Density-matrix bounds for formyl chloride (CHOCl) along its umbrella motion at C, (8e, 8o)

The model geometry is planar Cs, with these bond lengths in Å: C–Cl 1.77; C–O 1.18; C–H 1.11. Angles: O–C–Cl 124°, H–C–Cl 110°. The three bonds of C make equal angles θ with a plane through it, and are tilted rigidly, at fixed azimuths, to θ = 0°, 10°, 15°, 20°, 25°, 30° and 40°. At each point H is the Coulomb Hamiltonian of 8 electrons in the 8 natural orbitals of a singlet CASSCF/cc-pVDZ solution, with 12 inner orbitals kept full. This finite model is defined by its integrals in double precision, and its lower bounds say nothing about the continuum.

Orbitals at 10° (main atomic weights):
1: σ(C–O, C–H); O 2p 47%, C 2s 33%
2: σ(C–O, C–H); C 2p 44%, H 1s 30%
3: σ(C–Cl); Cl 3p 57%, C 2p 33%
4: π(C–O); O 2p 61%, C 2p 35%
5: π*(C–O); C 2p 54%, O 2p 36%
6: σ*(C–Cl, C–H); C 2s 33%, Cl 3p 26%, C 2p 16%
7: σ*(C–H); C 2p 40%, H 1s 39%
8: σ*(C–O); C 2p 40%, O 2p 17%, C 2s 11%, non-valence 11%

E(θ) is H's lowest singlet eigenvalue, in millihartree (mEh) from −572.795 hartree. The correlation energy will mean its depth below the restricted Hartree–Fock solution of H that is reached from Φ, the closed-shell determinant of these orbitals with most weight in that state. How do the lower bounds hold up along this path, and do MP2 or coupled cluster fall below them?

Energy bounds are rounded outwards (lower ones down, upper ones up), and MP2, CCSD and CCSD(T) energies towards E. The bounds' gaps, and the percentages that follow, come from the printed numbers.

⟨H⟩ is linear in the one- and two-electron density matrices (the moments), so its minimum under conditions that every state obeys is a lower bound, here certified in interval arithmetic. The minimizing moments are called the optimum. With annihilators a, occupations n = a†a and their total N, ⟨B†B⟩ ≥ 0 for any linear combination B of monomials aa (D), a†a† (Q) or a†a (G). For aaa (T1) or a†aa (T2), the three-electron terms cancel in ⟨B†B + BB†⟩ ≥ 0. The moments are spin-invariant, and obey the sum rules ⟨X(N − 8)⟩ = ⟨XS_z⟩ = 0 for X = 1 or a†a.

Full CI gives the trial state Ψ, which is numerically exact, so the gaps below are the lower bounds' own slack.
θ | natural occupations | weight of Φ | correlation energy | E ≤
0° | 1.98 1.98 1.98 1.94 0.06 0.03 0.02 0.02 | 0.94 | 115 | −131.447
10° | 1.98 1.98 1.98 1.93 0.07 0.03 0.02 0.02 | 0.93 | 118 | −118.258
15° | 1.98 1.98 1.97 1.92 0.08 0.03 0.02 0.02 | 0.93 | 121 | −101.478
20° | 1.98 1.97 1.97 1.91 0.09 0.03 0.02 0.02 | 0.92 | 125 | −77.300
25° | 1.98 1.97 1.97 1.90 0.10 0.03 0.02 0.02 | 0.92 | 129 | −44.715
30° | 1.98 1.97 1.97 1.89 0.12 0.03 0.02 0.02 | 0.91 | 134 | −1.945
40° | 1.99 1.97 1.96 1.88 0.12 0.03 0.03 0.02 | 0.90 | 137 | 127.583

Lower bounds, with each gap as a share of the correlation energy:
θ | DQ | DQG | DQG+T1 | DQG+T1+T2
0° | −584 (394%) | −145.76 (12%) | −135.11 (3.2%) | −131.820 (0.32%)
10° | −574 (386%) | −132.97 (12%) | −122.11 (3.3%) | −118.638 (0.32%)
15° | −561 (380%) | −116.69 (13%) | −105.57 (3.4%) | −101.870 (0.32%)
20° | −543 (373%) | −93.19 (13%) | −81.73 (3.5%) | −77.711 (0.33%)
25° | −520 (368%) | −61.43 (13%) | −49.55 (3.7%) | −45.155 (0.34%)
30° | −493 (366%) | −19.62 (13%) | −7.25 (4.0%) | −2.427 (0.36%)
40° | −413 (395%) | 107.4 (15%) | 121.10 (4.7%) | 126.977 (0.44%)
mean seconds | 1.4 | 1.9 | 3.9 | 42

Next is the DQG optimum, uncertified. An eigenvalue is the least value of a condition's mean square over B with coefficients of norm 1 (– if above −10⁻⁵).
θ | DQG gap | largest difference from Ψ's occupations | T1 eigenvalue | T2 eigenvalue | gap closed by T1
0° | 14.313 | 0.0086 | −0.0074 | −0.012 | 74%
10° | 14.712 | 0.0097 | −0.0075 | −0.011 | 74%
15° | 15.212 | 0.011 | −0.0077 | −0.011 | 73%
20° | 15.89 | 0.012 | −0.0081 | −0.011 | 72%
25° | 16.715 | 0.013 | −0.0085 | −0.012 | 71%
30° | 17.675 | 0.014 | −0.0091 | −0.013 | 70%
40° | 20.183 | 0.013 | −0.011 | −0.016 | 68%

At 10°, Ψ has the leading weights |22220000⟩ 0.934, |22202000⟩ 0.026, |22020200⟩ 0.0053 (digits are occupations of that point's natural orbitals, in order). The DQG optimum violates T1, for example on orbitals 1 [σ(C–O, C–H)], 4 [π(C–O)] and 5 [π*(C–O)]. Take B₁ = a₅↑a₁↓a₁↑ and B₂ = a₅↑a₄↓a₄↑ (braces are anticommutators).
rounded mean of | Ψ | DQG
{B₁†, B₁} = n₁↑n₁↓n₅↑ + (1−n₁↑)(1−n₁↓)(1−n₅↑) = 1 − n₁↑ − n₁↓ − n₅↑ + n₁↑n₁↓ + n₁↑n₅↑ + n₁↓n₅↑ | 0.0333 | 0.0365
{B₂†, B₂} = n₄↑n₄↓n₅↑ + (1−n₄↑)(1−n₄↓)(1−n₅↑) | 0.0016 | −0.0001
{B₁†, B₂} = [n₅↑ + (1−n₅↑)]a†₁↑a†₁↓a₄↓a₄↑ = a†₁↑a†₁↓a₄↓a₄↑ | 0.0035 | 0.0054
The last column's −0.0001 for B₂ is already impossible, and the cross term makes it worse. For B = B₁ − 5B₂, ⟨B†B + BB†⟩ = 0.0365 − 25×0.0001 − 10×0.0054 = −0.0200, against 0.0383 in Ψ. Alone, this 2×2 block gives E ≥ −132.94, closing 0.2% of the gap.

That optimum also violates T2, for example on orbitals 1 [σ(C–O, C–H)], 4 [π(C–O)] and 5 [π*(C–O)]. Take B₁ = a†₅↓a₅↑a₄↑ and B₂ = a†₁↓a₄↑a₁↑.
rounded mean of | Ψ | DQG
{B₁†, B₁} = n₄↑n₅↑(1−n₅↓) + (1−n₄↑)(1−n₅↑)n₅↓ = n₅↓ + n₄↑n₅↑ − n₄↑n₅↓ − n₅↑n₅↓ | 0.00262 | 0.00180
{B₂†, B₂} = n₁↑(1−n₁↓)n₄↑ + (1−n₁↑)n₁↓(1−n₄↑) | 0.00402 | 0.00038
{B₁†, B₂} = −[n₄↑ + (1−n₄↑)]a†₁↓a†₅↑a₅↓a₁↑ = −a†₁↓a†₅↑a₅↓a₁↑ | −0.00087 | −0.00142
In the last column the cross term's size exceeds the Cauchy–Schwarz limit √(0.00180×0.00038) = 0.00083. For B = B₁ + B₂, ⟨B†B + BB†⟩ = 0.00180 + 0.00038 − 2×0.00142 = −0.00066, against 0.00490 in Ψ. Alone, this 2×2 block gains next to nothing.

At 40°, where the DQG gap is largest in mEh, Ψ has the leading weights |22220000⟩ 0.903, |22202000⟩ 0.047, |22020200⟩ 0.0052. The DQG optimum violates T1, for example on orbitals 2 [σ(C–Cl, C–O, C–H)], 3 [σ(C–Cl, C–H)], 4 [π(C–O)] and 6 [σ*(C–Cl)]. Take B₁ = a₆↑a₄↑a₂↑ and B₂ = a₆↑a₄↑a₃↑.
rounded mean of | Ψ | DQG
{B₁†, B₁} = n₂↑n₄↑n₆↑ + (1−n₂↑)(1−n₄↑)(1−n₆↑) = 1 − n₂↑ − n₄↑ − n₆↑ + n₂↑n₄↑ + n₂↑n₆↑ + n₄↑n₆↑ | 0.0118 | 0.0133
{B₂†, B₂} = n₃↑n₄↑n₆↑ + (1−n₃↑)(1−n₄↑)(1−n₆↑) | 0.0050 | 0.0015
{B₁†, B₂} = [n₄↑n₆↑ − (1−n₄↑)(1−n₆↑)]a†₂↑a₃↑ = −(1 − n₄↑ − n₆↑)a†₂↑a₃↑ | −0.0054 | −0.0071
In the last column the cross term's size exceeds the Cauchy–Schwarz limit √(0.0133×0.0015) = 0.0045. For B = B₁ + 2B₂, ⟨B†B + BB†⟩ = 0.0133 + 4×0.0015 − 4×0.0071 = −0.0091, against 0.0102 in Ψ. Alone, this 2×2 block gains next to nothing.

That optimum also violates T2, for example on orbitals 1 [σ(C–O)], 2 [σ(C–Cl, C–O, C–H)], 4 [π(C–O)], 5 [π*(C–O)] and 8 [σ*(C–O, C–H)]. Take B₁ = a†₅↓a₂↑a₁↑ and B₂ = a†₄↓a₈↑a₁↑.
rounded mean of | Ψ | DQG
{B₁†, B₁} = n₁↑n₂↑(1−n₅↓) + (1−n₁↑)(1−n₂↑)n₅↓ = n₅↓ + n₁↑n₂↑ − n₁↑n₅↓ − n₂↑n₅↓ | 0.9221 | 0.9204
{B₂†, B₂} = n₁↑(1−n₄↓)n₈↑ + (1−n₁↑)n₄↓(1−n₈↑) | 0.0026 | −0.0001
{B₁†, B₂} = [n₁↑ + (1−n₁↑)]a†₂↑a†₄↓a₈↑a₅↓ = a†₂↑a†₄↓a₈↑a₅↓ | −0.0195 | −0.0321
The last column's −0.0001 for B₂ is already impossible, and the cross term makes it worse. For B = B₁ + 18B₂, ⟨B†B + BB†⟩ = 0.9204 − 324×0.0001 − 36×0.0321 = −0.2676, against 1.0625 in Ψ. Alone, this 2×2 block gains next to nothing.

MP2, CCSD (iterated from the CISD amplitudes) and CCSD(T) are floating-point values for the same H, on the restricted Hartree–Fock solution that Φ relaxes to.
θ | HOMO–LUMO gap (hartree) | MP2 | CCSD | CCSD(T)
0° | 0.85 | −110.4 | −130.49 | −131.06
10° | 0.80 | −96.4 | −117.24 | −117.84
15° | 0.76 | −78.7 | −100.39 | −101.03
20° | 0.72 | −53.4 | −76.10 | −76.80
25° | 0.68 | −19.4 | −43.37 | −44.14
30° | 0.65 | 24.5 | −0.39 | −1.27
40° | 0.60 | 154.9 | 129.7 | 128.42
All the values shown lie above the upper bounds, and so above E.

One point's lower bound and another's upper bound enclose E(40°) − E(0°), which the trial energies put at 259.03.
conditions | at least | at most | width over that
DQG | 107.4 − (−131.447) = 238.847 | 127.583 − (−145.76) = 273.343 | 13%
DQG+T1 | 121.10 − (−131.447) = 252.547 | 127.583 − (−135.11) = 262.693 | 3.9%
DQG+T1+T2 | 126.977 − (−131.447) = 258.424 | 127.583 − (−131.820) = 259.403 | 0.38%
DQG+T1 proves that 0° is the lowest of these points in this orbital space, whereas DQG cannot rule out 10°.